Error bounds on the C3–C7 spin correlation in phenylacetylene

Phenylacetylene, C₈H₆, is the planar ring C(CCH)–CH–CH–CH–CH–CH, numbered 1 to 6 in that order, with C7–C8 on C1. The ring atoms lie on a circle in the yz plane, with z pointing from its centre to C1 and numbers increasing from +z towards +y, and outside bonds are radial. Its bonds, and their symmetric copies, are C1–C2 = 1.41, C2–C3 = 1.40, C3–C4 = 1.40, C1–C7 = 1.43, C7–C8 = 1.21 and C–H = 1.09 Å. Ĥ is the Coulomb Hamiltonian of 8 π electrons (46 more are frozen) in 8 orbitals: π₁² π₂² π₃² π₄² of Hartree–Fock (RHF) in cc-pVDZ, and the 4 virtual π combinations closest to the STO-3G space. Its rounded integrals define a finite-basis problem, not the continuum one. Energies are in mEh, with totals counted from E(RHF) = −306.400 Eh. The Fock levels are π₁ −520 (24% on C1), π₂ −425 (34% on C7), π₃ −343, π₄ −317, π₅ 192, π₆ 232, π₇ 373 (28% on C7) and π₈ 489 (24% on C1). Percentages are uncertified weights of orbitals on atoms and, below, of vectors in excitations i → a of the RHF determinant (only the largest are listed).

ψ is the lowest of 924 ¹A₁ states (in C₂v), and A is the C3–C7 spin correlation, the scalar product of the π spins on the two atoms, averaged over its C₂v images. Operators are projected on these states. Atomic orbitals are the valence STO-3G functions, projected on the active orbitals and Löwdin-orthogonalized. Enclose ⟨A⟩ in ψ from the means E, a and standard deviations σ, Δ of Ĥ, A in trial states φ: the normalized Møller–Plesset wavefunctions through a given order. A sharp floor under the second level may be used. Bounds are rounded outwards. Widths are taken from the printed bounds; other table entries, intermediate steps and diagnostics use unrounded values.

As an exception, ratios quoted in the text come from the printed numbers. Bounds on sin θ are rounded up, and the worst-case cos θ down.

On the ¹A₁ states, verified factorizations give A₋ = −0.5 ≤ A ≤ A₊ = 0.25. The determinant's Δ² = 0.153² is 19% π₂ π₃ → π₆ π₇, 11% π₂ π₃ → π₆ π₈ and 9.7% π₂² → π₇², and its σ² = 266² is 9.1% π₃² → π₆², 8.7% π₃ π₄ → π₅ π₆ and 7.4% π₂ π₄ → π₅ π₇. The second ¹A₁ level (22% π₂ → π₅), rounded down, is β = 256. A verified Cholesky factorization of Ĥ − β plus a rank-one term proves that only ψ lies below it (this step needs the whole matrix, and is not timed below).

Write ψ = φ cos θ + χ sin θ, with χ ⊥ φ. Any admixture of levels above β adds to the spread of φ's energy, so (Temple, Eckart) tan θ ≤ σ/(β − E), which for order 1 is 119.0/(256 + 68.9): at worst, sin θ = 0.344 and cos θ = 0.9389. If B ⪰ 0 has mean b in φ, Cauchy–Schwarz gives ⟨B⟩ ≥ ⟨ψ|B|φ⟩²/b ≥ (b cos θ − Δ sin θ)²/b for a positive bracket (Weinhold). Here a = −0.0009 and Δ = 0.1785. For B = A + 0.5 the bracket is 0.4991×0.9389 − 0.1785×0.344 = 0.4072, so ⟨A⟩ ≥ −0.5 + 0.4072²/0.4991 ≈ −0.168. For B = 0.25 − A the bracket is 0.2509×0.9389 − 0.1785×0.344 = 0.1742, so ⟨A⟩ ≤ 0.25 − 0.1742²/0.2509 ≈ 0.130.

The same steps for each trial state, with the milliseconds taken to find it, give:
φ | dimension | ms | E | σ | a | Δ | sin θ ≤ | lower | upper
RHF | 1 | <0.1 | 0.0 | 266 | −0.0004 | 0.153 | 0.720 | −0.389 | 0.234
order 1 | 87 | 1 | −68.9 | 119 | −0.0009 | 0.179 | 0.344 | −0.168 | 0.130
order 2 | 625 | 2 | −82.8 | 66.6 | −0.0020 | 0.191 | 0.193 | −0.091 | 0.075
order 3 | 913 | 3 | −87.0 | 39.5 | −0.0029 | 0.198 | 0.115 | −0.054 | 0.044
order 4 | 924 | 3 | −88.3 | 23.4 | −0.0037 | 0.203 | 0.0680 | −0.034 | 0.025
order 6 | 924 | 5 | −88.9 | 7.78 | −0.0046 | 0.206 | 0.0226 | −0.015 | 0.005
order 8 | 924 | 6 | −89.0 | 2.28 | −0.0050 | 0.207 | 0.00663 | −0.0078 | −0.0022

The RHF value, −0.00044, is first excluded by order 8, and that proves that correlation in this space lowers ⟨A⟩ by 0.0017 to 0.0074. ⟨A⟩ is negative, as order 8 is the first to prove. The width at order 8 is 117% of 0.00480, the distance from RHF's −0.00044 to the uncertified true −0.00524.

Diagonalization (uncertified) gives E₀ = −89.00 and ⟨A⟩ = −0.00524, and locates the slack. For some of the trial states, the table compares the bound on sin θ that an exact E₀ would allow with the true value, and then shows what the error χ is made of and how much it changes ⟨A⟩:
φ | E − E₀ | Eckart's √((E − E₀)/(β − E₀)) | true sin θ | χ | unsigned cosine of χ and (A − a)φ | linear term, sin 2θ ⟨χ, Aφ⟩ | ⟨A⟩ − a
order 1 | 20 | 0.25 | 0.18 | 80% doubles | 0.056 | −0.0035 | −0.0043
order 2 | 6.2 | 0.14 | 0.10 | 70% doubles | 0.079 | −0.0030 | −0.0033
order 3 | 2.0 | 0.077 | 0.056 | 61% doubles | 0.099 | −0.0022 | −0.0023
order 4 | 0.65 | 0.044 | 0.031 | 54% doubles | 0.12 | −0.0015 | −0.0015
order 6 | 0.059 | 0.014 | 0.0086 | 42% quadruples | 0.17 | −0.00060 | −0.00060

At order 2, the bound on sin θ is 1.9 times the truth: it allows for an error only 345 above E₀, while the root-mean-square excitation is 671.

With order 8's sin θ ≤ 0.00663, the same quantity at some other places (* averaged over equivalent places) is bounded too:
place | range | RHF | a | Δ | lower | upper
C1–C2* | [−0.5, 0.25] | −0.1519 | −0.2235 | 0.238 | −0.2267 | −0.2203
C2–C3* | [−0.75, 0.25] | −0.1703 | −0.2475 | 0.258 | −0.2510 | −0.2440
C3–C4* | [−0.5, 0.25] | −0.1644 | −0.2398 | 0.235 | −0.2429 | −0.2366
C1–C7 | [−0.75, 0.25] | −0.0324 | −0.0483 | 0.312 | −0.0525 | −0.0441
C7–C8 | [−0.75, 0.25] | −0.3413 | −0.4523 | 0.369 | −0.4572 | −0.4473
C1–C3* | [−0.5, 0.25] | −6×10⁻⁶ | 0.0454 | 0.166 | 0.0431 | 0.0476
C1–C4 | [−0.75, 0.25] | −0.038 | −0.0828 | 0.331 | −0.0873 | −0.0784

This proves the order C7–C8 < C2–C3 < C3–C4 < C1–C2 < C1–C4 < C1–C7 < C3–C7 < C1–C3.